20 bosons with Coulomb, linear and harmonic forces in 3D

In the 3D continuum (ħ = 1), 20 bosons have H = Σ pᵢ²/2 + Σ (−1/rᵢⱼ + rᵢⱼ + rᵢⱼ²), with 190 pairs. Bound the lowest energy E at zero total momentum.

Final and intermediate bounds are rounded outwards (lower ones down, upper ones up), with their coefficients rounded in the safe direction. Gaps come from the printed numbers.

1. Hall and Post's identity. At zero total momentum Σ pᵢ² = Σ (pᵢ − pⱼ)²/20, so H is 1/10 of a sum over pairs of h = −∇² − 10/r + 10r + 10r².

2. A Coulomb envelope. Positive powers of r are convex in 1/r, so they lie above their tangents, and −∇² − g/r ≥ −g²/(2ℓ + 2)² at angular momentum ℓ.
Touching at r = 0.2, h ≥ −∇² + 5.2 − 10.56/r ≥ 5.2 − 10.56²/4 ≥ −22.68.
So E ≥ 19(−22.68) ≥ −431.0.

3. Local energies. If φu > 0 and Q = r(h − ε)(φu)/φ ≥ 0, then h ≥ ε at that angular momentum, by Barta's inequality. The polynomial u is the series solution of Q = 0, cut off and rounded down.
ε = −21.6, φ = exp(−5.3r − 0.79r²): Q = −ru″ − (2 − 10.6r − 3.16r²)u′ + (0.6 − 1.75r − 6.748r² + 7.5036r³)u.
Then u = 1 + 0.3r gives Q ≥ 1.61r − 6.33r² + 5.47r³ + 2.25r⁴ ≥ r(r − 0.46)²(7.54 + 2.25r), term by term.
ε = −21.17, φ = exp(−5.9r − 0.79r²): Q = −ru″ − (2 − 11.8r − 3.16r²)u′ + (1.8 − 8.9r − 8.644r² + 7.5036r³)u.
Then u = 1 + 0.9r + 0.556r² gives Q ≥ 0.004r + 0.3124r² − 1.711r³ + 1.947r⁴ + 4.172r⁵ ≥ r²(r − 0.25)²(4.03 + 4.172r), term by term.
The first polynomial gives E ≥ 19(−21.6) = −410.4, and the last E ≥ 19(−21.17) ≥ −402.3.

4. A trial state. With all 20 in exp(−r²/2), the relative motion has the oscillator energy 57/2, half of it kinetic, and Σ⟨1/rᵢⱼ⟩ = 190·√(2/π) ≥ 151.59, Σ⟨rᵢⱼ⟩ = 190·2√(2/π) ≤ 303.20 and Σ⟨rᵢⱼ²⟩ = 190·3 = 570.

5. The upper bound. Stretching that state by t gives ⟨H⟩ ≤ 57/(4t²) − 151.59/t + 303.2t + 570t². At t = 0.17, E ≤ −330.6.

Result: −402.3 ≤ E ≤ −330.6. Relative to the trial state's kinetic energy, (57/4)/0.17² ≈ 493, the gaps are 20.4% (Coulomb envelope), 16.2% (first polynomial) and 14.5% (last polynomial). The pair's numerical solution, which guided each ε, would give −401.2 (uncertified).

Second case. 20 bosons have H = Σ pᵢ²/2 + Σ (−2/rᵢⱼ + rᵢⱼ + rᵢⱼ²/4), with 190 pairs.

1. Hall and Post's identity. At zero total momentum Σ pᵢ² = Σ (pᵢ − pⱼ)²/20, so H is 1/10 of a sum over pairs of h = −∇² − 20/r + 10r + 5r²/2.

2. A Coulomb envelope.
Touching at r = 0.1, h ≥ −∇² + 2.075 − 20.105/r ≥ 2.075 − 20.105²/4 ≥ −99.0.
So E ≥ 19(−99.0) = −1881.

3. Local energies.
ε = −120, φ = exp(−11r − 0.39r²): Q = −ru″ − (2 − 22r − 1.56r²)u′ + (2 + 1.34r − 7.16r² + 1.8916r³)u.
Then u = 1 + r gives Q ≥ 25.3r − 4.26r² − 5.27r³ + 1.89r⁴ ≥ r(r − 2.3)²(3.42 + 1.89r), term by term.
ε = −108, φ = exp(−11r − 0.39r²): Q = −ru″ − (2 − 22r − 1.56r²)u′ + (2 − 10.66r − 7.16r² + 1.8916r³)u.
Then u = 1 + r + 2.2r² gives Q ≥ 0.14r + 84.9r² − 21.9r³ − 13.9r⁴ + 4.16r⁵ ≥ r²(r − 2.85)²(9.812 + 4.16r), term by term.
ε = −100.1, φ = exp(−11r − 0.39r²): Q = −ru″ − (2 − 22r − 1.56r²)u′ + (2 − 18.56r − 7.16r² + 1.8916r³)u.
Then u = 1 + r + 0.90r² + 1.4r³ gives Q ≥ 0.04r + 0.44r² + 76.0r³ − 24.0r⁴ − 8.33r⁵ + 2.64r⁶ ≥ r³(r − 3.086)²(7.9640 + 2.64r), term by term.
ε = −98.60, φ = exp(−11r − 0.39r²): Q = −ru″ − (2 − 22r − 1.56r²)u′ + (2 − 20.06r − 7.16r² + 1.8916r³)u.
Then u = 1 + r + 0.65r² + 0.35r³ + 0.37r⁴ gives Q ≥ 0.04r + 0.04r² + 0.120r³ + 25.1r⁴ − 6.39r⁵ − 1.99r⁶ + 0.699r⁷ ≥ r⁴(r − 3.0)²(2.20 + 0.699r), term by term.
The first polynomial gives E ≥ 19(−120) = −2280, and the last E ≥ 19(−98.60) ≥ −1874.

4. A trial state. As in the last case.

5. The upper bound. Stretching that state by t gives ⟨H⟩ ≤ 57/(4t²) − 303.18/t + 303.2t + 285t²/2. At t = 0.093, E ≤ −1582.

Result: −1874 ≤ E ≤ −1582. Relative to the trial state's kinetic energy, (57/4)/0.093² ≈ 1650, the gaps are 18.1% (Coulomb envelope), 42.3% (first polynomial) and 17.7% (last polynomial). The pair's numerical solution would give −1870 (uncertified).

Third case. 20 bosons have H = Σ pᵢ²/2 + Σ (1/rᵢⱼ + 2rᵢⱼ + rᵢⱼ²/2), with 190 pairs.

1. Hall and Post's identity. At zero total momentum Σ pᵢ² = Σ (pᵢ − pⱼ)²/20, so H is 1/10 of a sum over pairs of h = −∇² + 10/r + 20r + 5r².

2. A Coulomb envelope.
Touching at r = 0.69, h ≥ −∇² + 34.7415 − 2.80709/r ≥ 34.7415 − 2.80709²/4 ≥ 32.771.
So E ≥ 19·32.771 ≥ 622.64.

3. Local energies.
ε = 35.7, φ = exp(−1.1r − 0.89r²): Q = −ru″ − (2 − 2.2r − 3.56r²)u′ + (12.2 − 31.57r + 16.084r² + 1.8316r³)u.
Then u = 1 + 6.1r gives Q ≥ 56.2r − 155r² + 99.9r³ + 11.1r⁴ ≥ r(r − 0.696)²(115.3 + 11.1r), term by term.
ε = 36.5, φ = exp(−2r − 0.89r²): Q = −ru″ − (2 − 4r − 3.56r²)u′ + (14 − 35.16r + 12.88r² + 1.8316r³)u.
Then u = 1 + 7r + 15r² gives Q ≥ 0.84r + 121r² − 329r³ + 206r⁴ + 27.4r⁵ ≥ r²(r − 0.701)²(244.4 + 27.4r), term by term.
ε = 37.0, φ = exp(−2.7r − 0.89r²): Q = −ru″ − (2 − 5.4r − 3.56r²)u′ + (15.4 − 38.95r + 10.388r² + 1.8316r³)u.
Then u = 1 + 7.7r + 20.2r² + 22.2r³ gives Q ≥ 0.01r + 0.725r² + 140.3r³ − 403.7r⁴ + 267.6r⁵ + 40.66r⁶ ≥ r³(r − 0.66)²(321 + 40.66r), term by term.
ε = 37.44, φ = exp(−3.5r − 0.89r²): Q = −ru″ − (2 − 7r − 3.56r²)u′ + (17 − 44.35r + 7.54r² + 1.8316r³)u.
Then u = 1 + 8.5r + 26.60r² + 40.45r³ + 30.63r⁴ gives Q ≥ 0.05r + 0.025r² + 0.1036r³ + 232.53r⁴ − 568.56r⁵ + 305.03r⁶ + 56.101r⁷ ≥ r⁴(r − 0.77)²(391 + 56.101r), term by term.
The first polynomial gives E ≥ 19·35.7 = 678.3, and the last E ≥ 19·37.44 = 711.36.

4. A trial state. With all 20 in exp(−r²/2), the relative motion has the oscillator energy 57/2, half of it kinetic, and Σ⟨1/rᵢⱼ⟩ = 190·√(2/π) ≤ 151.60, Σ⟨rᵢⱼ⟩ = 190·2√(2/π) ≤ 303.20 and Σ⟨rᵢⱼ²⟩ = 190·3 = 570.

5. The upper bound. Stretching that state by t gives ⟨H⟩ ≤ 57/(4t²) + 151.6/t + 606.4t + 285t². At t = 0.487, E ≤ 734.29.

Result: 711.36 ≤ E ≤ 734.29. Relative to the trial state's kinetic energy, (57/4)/0.487² ≈ 60.1, the gaps are 186% (Coulomb envelope), 93.2% (first polynomial) and 38.2% (last polynomial). The pair's numerical solution would give 716.51 (uncertified).